Lower bounds from spin-reflection positivity for an acyclic C₁₄H₁₆ non-Kekulé diradical in the Pariser–Parr–Pople model

The molecule is C₁₄H₁₆, with the SMILES [CH2]C=CC(=C)C=CC=C(C=C)C([CH2])=C. Its 14 carbons, numbered in that order, have one π orbital each, and the 13 bonds are 1–2–3–4–5, 6–7–8–9–10–11, 12–13, 4–6, 9–12 and 12–14. The Hamiltonian is H = −t Σ hᵢⱼ + U Σ nᵢ↑nᵢ↓ + Σ Vᵢⱼ(nᵢ − 1)(nⱼ − 1), where hᵢⱼ = Σσ (c†ᵢσ cⱼσ + h.c.) hops along a bond. Here t = 2.4 eV and U = 11.13 eV. The geometry is idealized as flat, with bonds of 1.4 Å and 120° angles; 1–2–3–4, 2–3–4–6, 3–4–6–7, 4–6–7–8, 6–7–8–9, 7–8–9–12, 8–9–10–11 and 8–9–12–13 are trans. The last sum has each pair of atoms once. At r Å apart, Vᵢⱼ is the Mataga–Nishimoto form U/(1 + Ur/14.4) rounded to 0.01 eV, which at the shortest distances gives 5.35 eV at 1.40 Å, 3.87 eV at 2.425 Å and 3.52 eV at 2.80 Å.

E(M) is the lowest energy of this finite lattice model with 14 π electrons and Sᶻ = M, that is, with total spin at least M. We certify these energies and the spin gap.

Bounds are rounded outwards (lower ones down, upper ones up), unless marked ≈. Differences and percentages come from the printed numbers.

Atoms 1, 3, 5, 6, 8, 10 and 12 form one sublattice, against seven in the other, and we start from half the difference, M = 0. Exchange particles and holes for the down spins, with a sign on one sublattice. A state becomes a 3432×3432 matrix W, indexed by the occupations a of seven up electrons and b of seven down holes. H acts as L(W) = TW + WT + D∘W, where T is the spinless hopping, ∘ multiplies entries, and D(a, b) = ½Σᵢⱼ Vᵢⱼ(aᵢ − bᵢ)(aⱼ − bⱼ) with Vᵢᵢ = 11.13 eV. Moving one electron from atom 1 to 2 costs D = 11.13 − 5.35 = 5.78 eV. The matrix V has no eigenvalue below 4.58 eV, so the cross term −a·Vb is minus a Gram matrix.

Replacing a Hermitian W by |W| can't raise that term and changes no other, so some lowest state has W₀ ⪰ 0 (Lieb). If W ≻ 0 and L(W) ⪰ eW, then E(0) tr(W₀W) = tr(W₀L(W)) ≥ e tr(W₀W). This matrix form of Barta's bound needs only 3432×3432 factorizations for 11,778,624 amplitudes. The Hückel levels are ±5.150, ±4.699, ±3.394, ±2.884, ±2.400, ±0.823 and 0 (twice) eV. W = 1 has L(W) = 2T, so the lowest seven give e ≈ 2×(−19.350) = −38.700 eV. The best determinant found gives −20.80245 eV and a converged Lanczos vector −23.17903 eV. Errors below are measured from the latter, as shares of the correlation energy between the two, 2.37658 eV.

The matrix exp(−βT) is a projected spin-density-wave state, and multiplying its entries by exp(−gD), a Jastrow factor, keeps it positive (β and g are in 1/eV). With tr W² = 1 and δ = 10⁻⁷ added to the diagonal, the largest e and the Rayleigh quotient bracket E(0) (a dash is below −100):

β | g = 0 | g = 0.05 | g = 0.07
0.3 | [−77, −21.1] | [−25.7, −20.4] | [−26.5, −19.6]
0.5 | [–, −20.9] | [−32.1, −22.44] | [−24.6, −22.35]
1.5 | [–, −18.7] | [−76, −21.8] | [−58, −22.47]

The best lower bound here, at β = 0.5 and g = 0.07, errs by 60%, and the best upper bound, at β = 1.5 and g = 0.07, by 30%. The latter state's own lower bound is worse than that of W = 1. Lanczos vectors grown from W = 1 needn't be positive, so δ is tuned for their lower bounds.

steps | least eigenvalue of W | δ | E(0) ≥ | error | E(0) ≤ | error
8 | −0.006 | 0.1 | −27.04 | 162% | −22.493 | 29%
16 | −0.004 | 0.1 | −31.34 | 343% | −23.133 | 1.9%
32 | −6×10⁻⁵ | 0.001 | −25.44 | 95% | −23.17892 | 0.0046%

After 135 Lanczos steps, W's eigenvalues begin 0.554, 0.554, 0.203, 0.203 and 0.163, and 76 of the 3432 are below 10⁻⁷. With δ = 10⁻¹⁰ it proves −23.17905 ≤ E(0) ≤ −23.17903 eV, in 420 s. Other sectors go the same way.

M | size of W | free electrons | E(M) ≥ | E(M) ≤ | E(M) − E(M − 1)
0 | 3432 | −38.700 | −23.1791 | −23.1790 | –
1 | 3003 | −38.700 | −23.1443 | −23.1442 | [0.0347, 0.0349]
2 | 2002 | −37.054 | −22.2781 | −22.2779 | [0.8661, 0.8664]
3 | 1001 | −32.254 | −19.1215 | −19.1214 | [3.1564, 3.1567]
4 | 364 | −26.486 | −15.6557 | −15.6556 | [3.4657, 3.4659]
5 | 91 | −19.698 | −11.7180 | −11.7179 | [3.9376, 3.9378]
6 | 14 | −10.300 | −6.0818 | −6.0817 | [5.6361, 5.6363]
7 | 1 | 0.000 | 0.0000 | 0.0000 | [6.0817, 6.0818]

So the ground state is a singlet, and the lowest state of higher spin is 0.0347 to 0.0349 eV above it, against 0.000 eV for free electrons.